A quantum dot of 20 unit cubes in two layers

Layer 1:
A · · ·
B C D ·
E F G H
I J K ·

Layer 2:
· · · ·
L M N ·
O P Q ·
R S T ·

Layers are stacked along z, with x to the right and y up the page. Bound the lowest eigenvalue λ of the continuum −∇² in the union of A to T, with ψ = 0 on its surface. Which shared faces matter most to the lower bound?

Bounds are rounded outwards (lower ones down, upper ones up). Gaps and losses come from the printed bounds.

Enlarging the dot lowers λ, so the enclosing 4×4×2 box gives λ ≥ π²(1/16 + 1/16 + 1/4) ≥ 3.701. The ball of the same volume 20, with a radius just under 1.6839, lies lower too (Faber–Krahn), so λ ≥ π²/1.6839² ≥ 3.480. Along a wall-to-wall chord of length ℓ, the kinetic energy is at least π²/ℓ² per unit probability. Summed over the axis-parallel chords through a point, 1/ℓ² is 1/16 + 1/16 + 1/4 = 3/8 in E; 1/16 + 1/9 + 1/4 = 61/144 in B, F, G and I; 1/9 + 1/9 + 1/4 = 17/36 in C, D, J, K, L, M, N, O, P, Q, R, S and T; 1/16 + 1 + 1 = 33/16 in A and H. So λ ≥ 3π²/8 ≥ 3.701.

A plane section, which costs at least its own lowest level (certified separately), can replace two of the chords. Each cube then pays for its section and for the chord normal to it.

normal | sections and their lower bounds | a cheapest cube | λ ≥
x | ABEILOR 3.49; CFJMPS, DGKNQT 3.56; H 19.73 | E: 3.49 + π²/16 | 4.10
y | EFGHOPQ 3.49; BCDLMN, IJKRST 3.56; A 19.73 | E: 3.49 + π²/16 | 4.10
z | ABCDEFGHIJK 2.08; LMNOPQRST 2.19 | B: 2.08 + π²/4 | 4.54

The inscribed 3×3×2 box BCDEFGIJKLMNOPQRST gives λ ≤ 17π²/36 ≤ 4.661. A better trial state mixes the normalized ground states of three boxes, each extended by zero: u₁ on BCDEFGIJKLMNOPQRST (3×3×2, level 4.661), u₂ on ABEI (1×4×1, level 20.36) and u₃ on EFGH (4×1×1, level 20.36). Where they overlap, (∫uᵢuⱼ, ∫∇uᵢ·∇uⱼ) is (0.191, 0.801) for u₁u₂; (0.383, 1.61) for u₁u₃; (0.139, 1.55) for u₂u₃. These are rounded to the safe side, and ψ = 100u₁ + u₂ + u₃ has ∫ψ² ≥ 10117.078 and ∫|∇ψ|² ≤ 47136.02, so λ ≤ 4.660.

Hersch's method gives each shared face its own number p, and adds p∫ψ² over that face to the energy on one side and −p∫ψ² on the other, which changes nothing in total. Each cube then separates into intervals with these Robin coefficients at their ends (∞ at walls), and λ is at least the lowest cube's level. The table gives each interval's two coefficients and its ground state, with rounded constants and coordinates measured within the cube, and adds up the exact levels, each rounded down.

cube | x ends: ground state | y | z | level ≥
A | (∞, ∞): sin(πx) | (−3.89, ∞): sinh(3.89(1−y)) | (∞, ∞): sin(πz) | 9.869 − 15.107 + 9.869 = 4.631
B | (∞, −0.47): sin(1.20x) | (−0.6, 3.89): sin(0.670(1−y) + 0.17) | (∞, 0.13): sin(1.65z) | 1.431 + 0.448 + 2.720 = 4.599
C | (0.47, 0.51): cos(0.951x − 0.46) | (−0.56, ∞): sin(1.10(1−y)) | (∞, 0.01): sin(1.58z) | 0.904 + 1.209 + 2.487 = 4.600
D | (−0.51, ∞): sin(1.15(1−x)) | (−0.75, ∞): sin(0.845(1−y)) | (∞, 0.05): sin(1.60z) | 1.333 + 0.713 + 2.566 = 4.612
E | (∞, −0.62): sin(1.03x) | (0.61, 0.6): cos(1.05y − 0.53) | (∞, −0.01): sin(1.56z) | 1.057 + 1.097 + 2.447 = 4.601
F | (0.62, 0.57): cos(1.04x − 0.54) | (0.6, 0.56): cos(1.03y − 0.53) | (∞, 0): sin(πz/2) | 1.080 + 1.055 + 2.467 = 4.602
G | (−0.57, 3.89): sin(0.717(1−x) + 0.18) | (0.75, 0.75): cos(1.15y − 0.58) | (∞, 0.15): sin(1.66z) | 0.513 + 1.329 + 2.758 = 4.600
H | (−3.89, ∞): sinh(3.89(1−x)) | (∞, ∞): sin(πy) | (∞, ∞): sin(πz) | −15.107 + 9.869 + 9.869 = 4.631
I | (∞, −0.62): sin(1.03x) | (∞, −0.61): sin(1.04y) | (∞, 0): sin(πz/2) | 1.057 + 1.082 + 2.467 = 4.606
J | (0.62, 0.51): cos(1.01x − 0.55) | (∞, −0.6): sin(1.05y) | (∞, 0): sin(πz/2) | 1.029 + 1.108 + 2.467 = 4.604
K | (−0.51, ∞): sin(1.15(1−x)) | (∞, −0.75): sin(0.845y) | (∞, 0.05): sin(1.60z) | 1.333 + 0.713 + 2.566 = 4.612
L | (∞, −0.57): sin(1.09x) | (−0.55, ∞): sin(1.11(1−y)) | (−0.13, ∞): sin(1.48(1−z)) | 1.184 + 1.234 + 2.200 = 4.618
M | (0.57, 0.55): cos(1.01x − 0.51) | (−0.59, ∞): sin(1.06(1−y)) | (−0.01, ∞): sin(1.56(1−z)) | 1.022 + 1.133 + 2.447 = 4.602
N | (−0.55, ∞): sin(1.11(1−x)) | (−0.64, ∞): sin(1.00(1−y)) | (−0.05, ∞): sin(1.54(1−z)) | 1.234 + 1.005 + 2.366 = 4.605
O | (∞, −0.62): sin(1.03x) | (0.61, 0.55): cos(1.03y − 0.54) | (0.01, ∞): sin(1.58(1−z)) | 1.057 + 1.055 + 2.487 = 4.599
P | (0.62, 0.53): cos(1.02x − 0.54) | (0.61, 0.59): cos(1.04y − 0.53) | (0, ∞): cos(πz/2) | 1.046 + 1.088 + 2.467 = 4.601
Q | (−0.53, ∞): sin(1.13(1−x)) | (0.65, 0.64): cos(1.08y − 0.54) | (−0.15, ∞): sin(1.47(1−z)) | 1.284 + 1.162 + 2.158 = 4.604
R | (∞, −0.62): sin(1.03x) | (∞, −0.61): sin(1.04y) | (0, ∞): cos(πz/2) | 1.057 + 1.082 + 2.467 = 4.606
S | (0.62, 0.54): cos(1.03x − 0.54) | (∞, −0.61): sin(1.04y) | (0, ∞): cos(πz/2) | 1.054 + 1.082 + 2.467 = 4.603
T | (−0.54, ∞): sin(1.12(1−x)) | (∞, −0.65): sin(0.990y) | (−0.05, ∞): sin(1.54(1−z)) | 1.259 + 0.979 + 2.366 = 4.604

Hence λ ≥ 4.599, set by B and O, which beats the planes' 4.54. Subdividing tightens this. Each row below uses the optimal p on its grid for the lower bound, and Rayleigh–Ritz with piecewise triquadratic functions for the upper one. Graded parts grow as 1:3:5 from both ends.

parts per side | numbers p | functions | lower | upper | gap/upper | time
1 | 35 | 79 | 4.604 | 4.661 | 1.2% | 10 ms
2 equal | 380 | 919 | 4.612 | 4.635 | 0.50% | 50 ms
4 equal | 3440 | 8719 | 4.621 | 4.632 | 0.24% | 1.0 s
4 graded | 3440 | 8719 | 4.6240 | 4.6307 | 0.14% | 1.2 s
6 graded | 12060 | 31079 | 4.6267 | 4.6300 | 0.071% | 16 s

The undivided cubes give 4.604 with optimal p. Here one face at a time is held at p = 0, a plain Neumann cut, and the others are re-optimized.

face | size of its best p | λ ≥ | loss
G–H | 3.89 | 4.496 | 0.108
E–F | 0.62 | 4.548 | 0.056
P–S | 0.61 | 4.549 | 0.055
O–P | 0.61 | 4.550 | 0.054
F–J | 0.60 | 4.551 | 0.053
M–P | 0.59 | 4.552 | 0.052
F–G | 0.57 | 4.554 | 0.050
C–F | 0.57 | 4.555 | 0.049
P–Q | 0.53 | 4.560 | 0.044
A–B | 3.89 | 4.573 | 0.031
G–K or D–G | 0.75 | 4.575 | 0.029
Q–T or N–Q | 0.64 | 4.585 | 0.019
R–S or E–I or I–J | 0.62 | 4.588 | 0.016
O–R | 0.61 | 4.589 | 0.015

No other face costs more than the last row.